Frustrating spins 5/2 on an edge-capped tetrahedron

All 5 sites have spin s = 5/2. H = Σ J Sᵢ·Sⱼ over 8 bonds:
J = 3 on 1–3, 2–3, 3–4
J = 2 on 1–5, 2–5
J = x on 1–2, 1–4, 2–4
As x rises from 0, bound the first point x* at which the ground state's total spin changes.

Bounds are rounded outwards (lower ones down, upper ones up), and the intercepts and slopes of the states' lines are rounded up. Percentages come from the printed bounds.

Write H = A + xB. For x ≤ 0, Lieb–Mattis applies to the sublattices {1,2,4} and {3,5}, of spins 3×5/2 = 15/2 and 2×5/2 = 5, so S = 5/2. Let E be the lowest energy with S = 5/2, and F that of the other 12 sectors. Certified diagonalization (<0.1 s) gives, at x = 0:
S | multiplets | energy ≥ | slope ⟨B⟩ ≤
1/2 | 45 | −76.044 | 4.273
3/2 | 84 | −84.418 | 10.707
5/2 | 111 | −92.821 | 18.385
7/2 | 120 | −87.397 | 18.122
9/2 | 115 | −80.078 | 17.973
11/2 | 100 | −70.657 | 17.975
The 7 sectors left out have energy ≥ −58.884.

Split B into solvable pieces, with S(…) summing spins:
  0.5 S(1,2,4)² ≥ 0.5×(1/2)×(3/2) = 0.375
Subtract the squares' s(s+1) terms, 1.5×8.75 = 13.125. So B ≥ 0.375 − 13.125 = −12.75. By Weyl, F ≥ −87.397 − 12.75x while E's state at x = 0 gives E ≤ −92.82 + 18.385x, so x* ≥ 5.423/31.135 ≥ 0.174.

E and F are concave, so they lie above their chords and below their states' lines ⟨A⟩ + x⟨B⟩. The spin holds while one of E's lines is under F's chords, and has changed once one of F's lines is under E's chords. A coarse scan first finds the spin changed at x = 2, so start there.
x = 2: E ≥ −68.692 with line −57.867 − 5.411x, and F ≥ −71.196 (S = 3/2) with line −65.371 − 2.912x.
  −92.82 + 18.385x minus F's chord is −5.423 at 0 and 15.146 at 2, so x* ≥ 2×5.423/20.569 ≥ 0.52.
  −65.371 − 2.912x minus E's chord is 27.45 at 0 and −2.503 at 2, so x* ≤ 2×27.45/29.953 ≤ 1.84.
x = 1: E ≥ −74.929 with line −91.585 + 16.658x, and F ≥ −74.279 (S = 3/2) with line −83.201 + 8.923x.
  [0, 1] is safe: at worst, at 1, −74.927 < −74.279.
  −91.585 + 16.658x minus F's chord is −0.648 at 1 and 12.927 at 2, so x* ≥ 1 + 1×0.648/13.575 ≥ 1.04.
  −65.371 − 2.912x minus E's chord is 6.646 at 1 and −2.503 at 2, so x* ≤ 1 + 1×6.646/9.149 ≤ 1.73.
x = 1.5: E ≥ −68.451 with line −78.317 + 6.579x, and F ≥ −70.971 (S = 3/2) with line −75.643 + 3.116x.
  −91.585 + 16.658x minus F's chord is −0.648 at 1 and 4.373 at 1.5, so x* ≥ 1 + 0.5×0.648/5.021 ≥ 1.064.
  −83.201 + 8.923x minus E's chord is 0.651 at 1 and −1.3655 at 1.5, so x* ≤ 1 + 0.5×0.651/2.0165 ≤ 1.162.
x = 1.1: E ≥ −73.299 with line −90.76 + 15.875x, and F ≥ −73.415 (S = 3/2) with line −82.563 + 8.317x.
  −90.76 + 15.875x minus F's chord is −0.606 at 1 and 0.1175 at 1.1, so x* ≥ 1 + 0.1×0.606/0.7235 ≥ 1.0837.
  −82.563 + 8.317x minus E's chord is 0.683 at 1 and −0.1153 at 1.1, so x* ≤ 1 + 0.1×0.683/0.7983 ≤ 1.0856.

So 1.0837 ≤ x* ≤ 1.0856. The width is 0.18% of the lower end, and Weyl's bound reached 16% of that end. To first order in x, S = 3/2 would cross at (−84.418 + 92.821)/(18.385 − 10.707) ≈ 1.09. Classical spins start to cant near 1.00. Further diagonalization finds a ground state with S = 3/2 at x = 1.09 and 2; S = 5/2 at x = 3, 4 and 6; S = 7/2 at x = 10; S = 9/2 at x = 20.